Barta's bound for the XXZ model on an elongated pentagonal pyramid

For 11 spins 1/2, H = Σ (−SᵢˣSⱼˣ − SᵢʸSⱼʸ + 2 SᵢᶻSⱼᶻ) over 20 bonds: the path 1–2–…–5, the path 6–7–…–10, 1–5, 1–6, 1–11, 2–7, 2–11, 3–8, 3–11, 4–9, 4–11, 5–10, 5–11, 6–10. Bound the lowest energy E with total Sᶻ = 1/2, and the step from E to the lowest energy with Sᶻ = 3/2.

Bounds are rounded outwards (lower ones down, upper ones up) unless marked “about”, and the stars' minima are rounded down. Errors and the step's range come from the printed bounds.

Every exchange element is −1/2, though the graph has odd loops, so E ≥ min Hψ/ψ for any ψ > 0 on the 462 configurations with 5 spins down. If a counts antiparallel bonds, ψ = 1 has Hψ/ψ = 10 − 1.5a. As a is at most 16 and averages 20×2×5×6/(11×10) = 120/11, −14 ≤ E ≤ −6.363.

Take ψ = tᵃ with t = 1.42. Exchanging an antiparallel bond's spins adds −½t^(the change in a) to the diagonal energy. The worst configuration at each a:
a | configurations | down spins of the worst | Hψ/ψ
16 | 5 | {2,4,5,6,8} | −6 − ½(4t⁻¹ + 4t⁻² + 3t⁻³ + 4t⁻⁴ + t⁻⁵) ≥ −9.503
15 | 15 | {2,4,6,8,11} | −5 − ½(t + 2 + 2t⁻¹ + 2t⁻² + 3t⁻³ + 4t⁻⁴ + t⁻⁵) ≥ −9.013
14 | 20 | {1,2,4,6,8} | −4 − ½(2t² + t + t⁻¹ + 4t⁻² + 4t⁻³ + 2t⁻⁴) ≥ −9.015
13 | 35 | {1,4,6,8,11} | −3 − ½(2t² + t + 2 + 3t⁻¹ + 4t⁻² + t⁻³) ≥ −8.950
12 | 90 | {1,4,5,6,8} | −2 − ½(t⁴ + 3t + 3 + 3t⁻¹ + 2t⁻²) ≥ −9.216
11 | 135 | {3,4,6,7,9} | −1 − ½(t⁴ + 2t³ + 2t + 3 + 2t⁻² + t⁻³) ≥ −9.487
10 | 66 | {2,3,4,6,11} | −½(t⁵ + 2t³ + t² + 2t + 2 + t⁻² + t⁻³) ≥ −9.601
9 | 30 | {1,2,6,7,9} | 1 − ½(2t⁴ + 2t³ + 2t² + t + 2t⁻²) ≥ −9.152
8 | 45 | {1,2,3,6,11} | 2 − ½(t⁴ + 4t³ + 2t² + 1) ≥ −8.276
7 | 20 | {1,2,3,4,11} | 3 − ½(2t⁵ + 3t³ + 2) ≥ −8.069
5 | 1 | {6…10} | 5 − ½(5t⁵) ≥ −9.434
So E ≥ −9.601. Raising t worsens the row a = 10, and lowering it a = 16. Numerically, those values of a hold 1.9% and 27% of the true state's weight.

For comparison, a star of d bonds with Sᶻ = m has its lowest level at −Δ/4 − ½√((d+1)²/4 + (Δ² − 1)m²) if |m| ≤ (d − 1)/2, where Δ = 2 is the zz coupling. Its polarized states, at Δd/4, lie higher. H is half the sum of the stars of 3, 4 and 5 bonds around every site, with the minima −0.5 − ½√(2² + 3×1²), −0.5 − ½√(2.5² + 3×1.5²) and −0.5 − ½√(3² + 3×2²), so E ≥ ½(−5×1.823 − 5×2.303 − 2.792) = −11.711.

The eigenvector certifies −8.82964 ≤ E ≤ −8.82963. Barta's and Rayleigh's bounds, each optimized, with parameters counted after symmetry and errors relative to that upper end:
  tᵃ (1 parameter): −9.525 (7.9%) and −8.732 (1.1%)
  a factor per bond and site (6 parameters): −9.324 (5.6%) and −8.756 (0.83%)
  + pairs at distance 2 (8 parameters): −9.288 (5.2%) and −8.780 (0.56%)
  + all pairs (8 parameters): −9.288 (5.2%) and −8.780 (0.56%)
Rayleigh's best t is about 1.546, and at its unrounded value Barta's bound is about −17.0.

With 4 spins down, such functions give [−7.482, −7.105]. So by them alone the step lies between −7.482 + 8.78 = 1.298 and −7.105 + 9.288 = 2.183. That sector's eigenvector certifies [−7.13565, −7.13564], and the two eigenvectors narrow the difference to [1.69398, 1.694].